Ground-state bootstrap of two planar rotors with dipole-like coupling

The angles φⱼ have period 2π, and nⱼ = −i ∂/∂φⱼ has no cut-off. H = 2n₁² + n₂² + V, with
  V = −2 cos φ₁ − 2 cos φ₂ − 3 cos(φ₁ + φ₂) − cos(φ₁ − φ₂).
Bound the ground energy E₀ on both sides.

Bounds, including derived ones, are rounded outwards (lower ones down, upper ones up). Gaps and growth factors come from the printed numbers.

The ground state is invariant under (φ₁, φ₂) → (−φ₁, −φ₂). For an angle θ, write i[H, θ] = 2κm with [θ, m] = i, and V′ = i[m, V]. The stationarity of m sin tθ is the recursion 2κt⟨m cos tθ m⟩ = ⟨V′ sin tθ⟩ − ½κt³⟨cos tθ⟩. For instance, at t = 1:
  θ = φ₁ + φ₂: κ = 3, m = (2n₁ + n₂)/3, V′ = (4 sin φ₁ + 2 sin φ₂ + 9 sin(φ₁ + φ₂) + sin(φ₁ − φ₂))/3
    ⟨m cos θ m⟩ = (9 + 2⟨cos φ₁⟩ + 4⟨cos φ₂⟩ − ⟨cos 2φ₁⟩ − 9⟨cos(φ₁ + φ₂)⟩ + ⟨cos 2φ₂⟩ − 4⟨cos(2φ₁ + φ₂)⟩ − 2⟨cos(φ₁ + 2φ₂)⟩ − 9⟨cos(2φ₁ + 2φ₂)⟩)/36
  θ = φ₁: κ = 2, m = n₁, V′ = 2 sin φ₁ + 3 sin(φ₁ + φ₂) + sin(φ₁ − φ₂)
    ⟨m cos θ m⟩ = 0.25 − 0.25⟨cos φ₁⟩ + 0.5⟨cos φ₂⟩ − 0.25⟨cos 2φ₁⟩ − 0.375⟨cos(2φ₁ + φ₂)⟩ − 0.125⟨cos(2φ₁ − φ₂)⟩
  θ = φ₁ − φ₂: κ = 3, m = (2n₁ − n₂)/3, V′ = (4 sin φ₁ − 2 sin φ₂ + 3 sin(φ₁ + φ₂) + 3 sin(φ₁ − φ₂))/3
    ⟨m cos θ m⟩ = (3 + 2⟨cos φ₁⟩ + 4⟨cos φ₂⟩ − 3⟨cos 2φ₁⟩ − 9⟨cos(φ₁ − φ₂)⟩ + 3⟨cos 2φ₂⟩ − 4⟨cos(2φ₁ − φ₂)⟩ − 2⟨cos(φ₁ − 2φ₂)⟩ − 3⟨cos(2φ₁ − 2φ₂)⟩)/36

For a real periodic F, H is the local energy ε = (H exp F)/exp F plus a positive form in the operators ∂ⱼ − ∂ⱼF. Take
  F = 0.7 cos φ₁ + 1.1 cos φ₂ + 0.3 cos(φ₁ + φ₂) + 0.1 cos(φ₁ − φ₂)
  ∂₁F = −0.7 sin φ₁ − 0.3 sin(φ₁ + φ₂) − 0.1 sin(φ₁ − φ₂)
  ∂₂F = −1.1 sin φ₂ − 0.3 sin(φ₁ + φ₂) + 0.1 sin(φ₁ − φ₂)
  ε = −1.245 − 1.04 cos φ₁ − 1.46 cos φ₂ + 0.52 cos 2φ₁ − 2.1 cos(φ₁ + φ₂) − 0.7 cos(φ₁ − φ₂) + 0.575 cos 2φ₂ + 0.42 cos(2φ₁ + φ₂) + 0.14 cos(2φ₁ − φ₂) + 0.33 cos(φ₁ + 2φ₂) + 0.11 cos(φ₁ − 2φ₂) + 0.135 cos(2φ₁ + 2φ₂) + 0.015 cos(2φ₁ − 2φ₂)
A sum of squares proves ε ≥ −4.67, so E₀ ≥ −4.67. With more harmonics,
  F = 0.92 cos φ₁ + 1.46 cos φ₂ − 0.06 cos 2φ₁ + 0.31 cos(φ₁ + φ₂) + 0.09 cos(φ₁ − φ₂) − 0.09 cos 2φ₂
  ε = −2.0991 − 0.5232 cos φ₁ − 1.0132 cos φ₂ + 0.3943 cos 2φ₁ − 2.0322 cos(φ₁ + φ₂) − 0.5998 cos(φ₁ − φ₂) + 0.6779 cos 2φ₂ − 0.2208 cos 3φ₁ + 0.5704 cos(2φ₁ + φ₂) + 0.1656 cos(2φ₁ − φ₂) + 0.4526 cos(φ₁ + 2φ₂) + 0.1314 cos(φ₁ − 2φ₂) − 0.2628 cos 3φ₂ + 0.0144 cos 4φ₁ − 0.0744 cos(3φ₁ + φ₂) − 0.0216 cos(3φ₁ − φ₂) + 0.14415 cos(2φ₁ + 2φ₂) + 0.01215 cos(2φ₁ − 2φ₂) − 0.0558 cos(φ₁ + 3φ₂) − 0.0162 cos(φ₁ − 3φ₂) + 0.0162 cos 4φ₂
Now ε ≥ −4.36, so E₀ ≥ −4.36.

At level L, an operator O combines products of up to L of V's exponentials, and of up to L − 1 with one nⱼ. Every state has ⟨O†O⟩ ≥ 0, and the ground state is stationary and has ⟨O†[H, O]⟩ ≥ 0 too. The least and greatest ⟨H⟩ that they allow bound E₀, by exactly checked semidefinite duals. The gap is from the lower bound to the best trial energy, relative to the zero-point energy, E₀ − min V ≈ 3.80.

L | operators | lower, from ⟨O†O⟩ alone | lower | upper | gap | seconds
1 | 11 | −4.54 | −4.48 | none | 0.075 | 0.08
2 | 43 | −4.218 | −4.1986 | −3.43 | 4.9×10⁻⁴ | 0.6
3 | 99 | −4.2002 | −4.196744 | −4.101 | 3.4×10⁻⁶ | 10

Trial states give E₀ ≤ −4.144 (a product state) and E₀ ≤ −4.196731 (all |nⱼ| ≤ 15). With constraints left out at level 2:

restriction | lower | distance from the best trial energy grows by
no exponential multiplies an nⱼ | −4.256 | ×32
⟨O†[H, O]⟩ ≥ 0 only at level 1, stationarity kept | −4.215 | ×9.8
no product of two exponentials | −4.209 | ×6.6
no new operator uses φ₁ | −4.2034 | ×3.6
no new operator uses φ₂ | −4.2029 | ×3.3

The constraints bound other means too. The last two columns are uncertified.

mean of | certified at level 2, with ⟨H⟩ ≤ the trial energy | an optimum of ⟨O†O⟩ ≥ 0 at level 1 | product state
cos(φ₁ − φ₂) | [0.6010, 0.6051] | 0.60 | 0.66
cos(φ₁ + φ₂) | [0.6973, 0.7014] | 0.70 | 0.66
cos φ₁ | [0.7715, 0.7763] | 0.78 | 0.78
cos φ₂ | [0.8340, 0.8360] | 0.84 | 0.84
n₁² | [0.496, 0.509] | 0.40 | 0.51
n₁n₂ | [0.1048, 0.1078] | 0.073 | 0 within 10⁻⁴
n₂² | [0.7144, 0.7219] | 0.61 | 0.73

O = 0.3 sin φ₁ − sin φ₂ − 0.1 sin(φ₁ − φ₂) has zero mean, ⟨O[H, O]⟩ ≤ 0.709 and ⟨O²⟩ ≥ 0.254, so E₁ − E₀ ≤ 2.792 (diagonalization gives 2.602). Second-order perturbation theory gives −4.667, which is provably too low. The harmonic approximation min V + ½Σω, with min V ≈ −8 and ω ≈ 3.12, 5.12, gives −3.88, which is provably too high.